Is the CCSD density matrix that of any state? Carbon disulfide (CS₂) with C–S at 1.9 Å, (16e, 12o)

The model geometry is linear, with these bond lengths in Å: each C–S 1.56. From there C–S1 and C–S2 are set to 1.9 Å, the pieces moving rigidly. H is the Coulomb Hamiltonian of 16 electrons in the 12 natural orbitals of a ¹Ag CASSCF/cc-pVDZ solution, with 11 inner orbitals (4 ag, 1 b₂g, 1 b₃g, 3 b₁u, 1 b₂u, 1 b₃u) kept full. This finite model is defined by its integrals in double precision, and its lower bounds say nothing about the continuum.

Orbitals (D2h labels; main atomic weights):
1 (b₁u): mainly s (σ); S 3s 90%, C 2p 8%
2 (ag): mainly s (σ); S 3s 93%
3 (ag): σ(C–S); C 2s 61%, S 3p 34%
4 (b₂g), 5 (b₃g): nonbonding π; S 3p 100%
6 (b₁u): σ(C–S); S 3p 56%, C 2p 42%
7 (b₂u), 8 (b₃u): π(C–S); S 3p 62%, C 2p 38%
9 (b₂u), 10 (b₃u): π*(C–S); C 2p 62%, S 3p 37%
11 (ag): σ*(C–S); S 3p 65%, C 2s 31%
12 (b₁u): σ*(C–S); C 2p 48%, S 3p 42%

The determinant Φ with occupations |222222220000⟩ lies at −832.7647 hartree. E is H's lowest singlet eigenvalue, in millihartree (mEh) from there, and −E will be called the correlation energy. Which positivity conditions do the CCSD moments break, and does that take the CCSD energy below E?

Energy bounds are rounded outwards (lower ones down, upper ones up), and the Hartree–Fock, MP2, CCSD and CCSD(T) energies towards E. The bounds' gaps, and the percentages that follow, come from the printed numbers.

⟨H⟩ is linear in the one- and two-electron density matrices (the moments), so its minimum under conditions that every state obeys is a lower bound, here certified in interval arithmetic. The minimizing moments are called the optimum. With annihilators a, occupations n = a†a and their total N, ⟨B†B⟩ ≥ 0 for any linear combination B of monomials aa (D), a†a† (Q) or a†a (G). For aaa (T1) or a†aa (T2), the three-electron terms cancel in ⟨B†B + BB†⟩ ≥ 0. The moments are spin-invariant, and obey the sum rules ⟨X(N − 16)⟩ = ⟨XS_z⟩ = 0 for X = 1 or a†a.

Full CI (9,189 ¹Ag functions) gives a state Ψ with the leading weights |222222220000⟩ 0.812, |222112221100⟩ 0.024, |222222111100⟩ 0.014, |222222022000⟩ 0.013, |222222200200⟩ 0.013, |222211221010⟩ 0.011. Ψ proves E ≤ −197.92 and is numerically exact, so a lower bound's gap to that is its own slack. MP2, CCSD (iterated from the CISD amplitudes) and CCSD(T) are floating-point values for the same H, on the restricted Hartree–Fock solution that Φ relaxes to. Its HOMO–LUMO gap is 0.39 hartree. In mEh from Φ, it lies at −10.97, MP2 at −175.58, CCSD at −178.31 and CCSD(T) at −194.43.

The CCSD moments are symmetrized matrix elements between its left (Λ) and right states. They obey the sum rules and give its energy, but since the two states differ, squares need not be positive. Like the optima, they are uncertified. In this selection, n with no arrow counts both spins, and S is an orbital's spin.
rounded mean of | Ψ | CCSD | DQG+T1+T2 | DQG
n₁, n₂ | 1.997 | 1.997 | 1.996 | 1.995
n₃ | 1.951 | 1.958 | 1.947 | 1.928
n₄, n₅ | 1.932 | 1.970 | 1.927 | 1.910
n₆ | 1.926 | 1.935 | 1.921 | 1.919
n₇, n₈ | 1.923 | 1.948 | 1.918 | 1.901
n₉, n₁₀ | 0.148 | 0.084 | 0.158 | 0.183
n₁₁ | 0.081 | 0.067 | 0.088 | 0.116
n₁₂ | 0.043 | 0.040 | 0.046 | 0.058
a†₉↑a†₉↓a₇↓a₇↑ | −0.114 | −0.100 | −0.116 | −0.131
a†₁₀↑a†₁₀↓a₄↓a₄↑ | −0.075 | −0.057 | −0.077 | −0.084
a†₁₁↑a†₁₁↓a₆↓a₆↑ | −0.064 | −0.058 | −0.067 | −0.089
S₄·S₁₀ | −0.032 | −0.016 | −0.035 | −0.037
S₇·S₉ | −0.020 | −0.016 | −0.019 | −0.014

An eigenvalue is the least value of a condition's mean square over B with coefficients of norm 1. For the CCSD moments:
condition | eigenvalue | its operator B
D | −0.00053 | 0.71 a₁₀↓a₉↑ + 0.71 a₁₀↑a₉↓ + …
Q | −0.00061 | 0.65 a†₇↑a†₈↓ − 0.65 a†₇↓a†₈↑ + 0.26 a†₄↑a†₅↓ − 0.26 a†₄↓a†₅↑ + …
G | −0.0011 | 0.41 a†₆↑a₁₂↑ + 0.41 a†₆↓a₁₂↓ + 0.34 a†₇↑a₉↑ + 0.34 a†₇↓a₉↓ + 0.34 a†₈↑a₁₀↑ + …
T1 | −0.00020 | 0.49 a₁₁↓a₁₁↑a₁↑ + 0.46 a₁₂↓a₁₂↑a₁↑ + 0.43 a₁₂↑a₁₁↓a₂↑ − 0.40 a₁₂↓a₁₁↑a₂↑ − 0.21 a₉↓a₉↑a₁↑ + …
T2 | −0.0012 | 0.33 n₈↑a₁₀↑ − 0.31 n₁₀↓a₁₀↑ − 0.28 a†₇↑a₉↑a₈↑ + 0.21 a†₆↑a₁₂↑a₈↑ − 0.21 a†₈↓a₁₀↓a₈↑ + …

CCSD violates D, for example on orbitals 4, 5 [nonbonding π], 7, 8 [π(C–S)] and 9, 10 [π*(C–S)]. Take B₁ = a₅↑a₄↑, B₂ = a₈↑a₇↑ and B₃ = a₁₀↑a₉↑.
rounded mean of | Ψ | CCSD
B₁†B₁ = n₄↑n₅↑ | 0.9420 | 0.9722
B₂†B₂ = n₇↑n₈↑ | 0.9273 | 0.9486
B₃†B₃ = n₉↑n₁₀↑ | 0.0177 | 0.0028
B₁†B₂ = a†₄↑a†₅↑a₈↑a₇↑ | −0.0024 | −0.0015
B₁†B₃ = a†₄↑a†₅↑a₁₀↑a₉↑ | 0.0726 | 0.0438
B₂†B₃ = a†₇↑a†₈↑a₁₀↑a₉↑ | −0.0371 | −0.0352
For B = B₁ − B₂ − 20B₃, the last column gives ⟨B†B⟩ = 0.9722 + 0.9486 + 400×0.0028 + 2×0.0015 − 40×0.0438 − 40×0.0352 = −0.1162, against 4.5661 in Ψ.

CCSD violates Q, for example on orbitals 7, 8 [π(C–S)] and 9, 10 [π*(C–S)]. Take B₁ = a†₉↑a†₁₀↑ and B₂ = a†₇↑a†₈↑.
rounded mean of | Ψ | CCSD
B₁†B₁ = (1−n₉↑)(1−n₁₀↑) = 1 − n₉↑ − n₁₀↑ + n₉↑n₁₀↑ | 0.8698 | 0.9184
B₂†B₂ = (1−n₇↑)(1−n₈↑) = 1 − n₇↑ − n₈↑ + n₇↑n₈↑ | 0.0040 | 0.0009
B₁†B₂ = a₁₀↑a₉↑a†₇↑a†₈↑ = a†₇↑a†₈↑a₁₀↑a₉↑ | −0.0371 | −0.0352
In the last column the cross term's size exceeds the Cauchy–Schwarz limit √(0.9184×0.0009) = 0.0287. For B = B₁ + 20B₂, ⟨B†B⟩ = 0.9184 + 400×0.0009 − 40×0.0352 = −0.1296, against 0.9858 in Ψ.

CCSD violates G, for example on orbitals 7, 8 [π(C–S)] and 9, 10 [π*(C–S)]. Take B₁ = a†₉↑a₈↓ and B₂ = a†₇↑a₁₀↓.
rounded mean of | Ψ | CCSD
B₁†B₁ = n₈↓(1−n₉↑) = n₈↓ − n₈↓n₉↑ | 0.8977 | 0.9355
B₂†B₂ = (1−n₇↑)n₁₀↓ = n₁₀↓ − n₇↑n₁₀↓ | 0.0100 | 0.0038
B₁†B₂ = a†₈↓a₉↑a†₇↑a₁₀↓ = −a†₇↑a†₈↓a₁₀↓a₉↑ | 0.0704 | 0.0628
In the last column the cross term's size exceeds the Cauchy–Schwarz limit √(0.9355×0.0038) = 0.0596. For B = B₁ − 13B₂, ⟨B†B⟩ = 0.9355 + 169×0.0038 − 26×0.0628 = −0.0551, against 0.7573 in Ψ.

The lower bounds L are:
conditions | L | gap over −E | seconds
DQ | −1599.40 | 708% | 0.6
DQG | −235.46 | 19% | 0.9
DQG+T1 | −226.10 | 14% | 2.8
DQG+T1+T2 | −202.09 | 2.1% | 24
Each comes with an identity ⟨H⟩ − L = a sum of squares, which holds for any moments that obey the sum rules. Split by condition, the certificates found give, in mEh:
certificate | moments | D | Q | G | T1 | T2 | rounding | ⟨H⟩ − L
DQ | Ψ | 81.48 | 1319.98 | – | – | – | 0.02 | 1401.48
DQ | CCSD | 82.89 | 1338.19 | – | – | – | 0.01 | 1421.09
DQG | Ψ | 1.19 | 13.09 | 23.25 | – | – | 0.01 | 37.54
DQG | CCSD | 1.04 | 14.98 | 41.12 | – | – | 0.01 | 57.15
DQG+T1 | Ψ | 0.00 | 6.33 | 12.00 | 9.85 | – | 0.00 | 28.18
DQG+T1 | CCSD | 0.00 | 8.37 | 30.90 | 8.52 | – | 0.00 | 47.79
DQG+T1+T2 | Ψ | 0.00 | 0.41 | 0.30 | 0.00 | 3.46 | 0.00 | 4.17
DQG+T1+T2 | CCSD | 0.00 | 1.90 | 2.01 | 0.00 | 19.87 | 0.00 | 23.78

CCSD is at least 19.61 mEh above E (about 9.9% of −E), although no state has its moments. CCSD(T) is at least 3.49 mEh above E (about 1.8% of −E). MP2 is at least 22.34 mEh above E (about 11% of −E).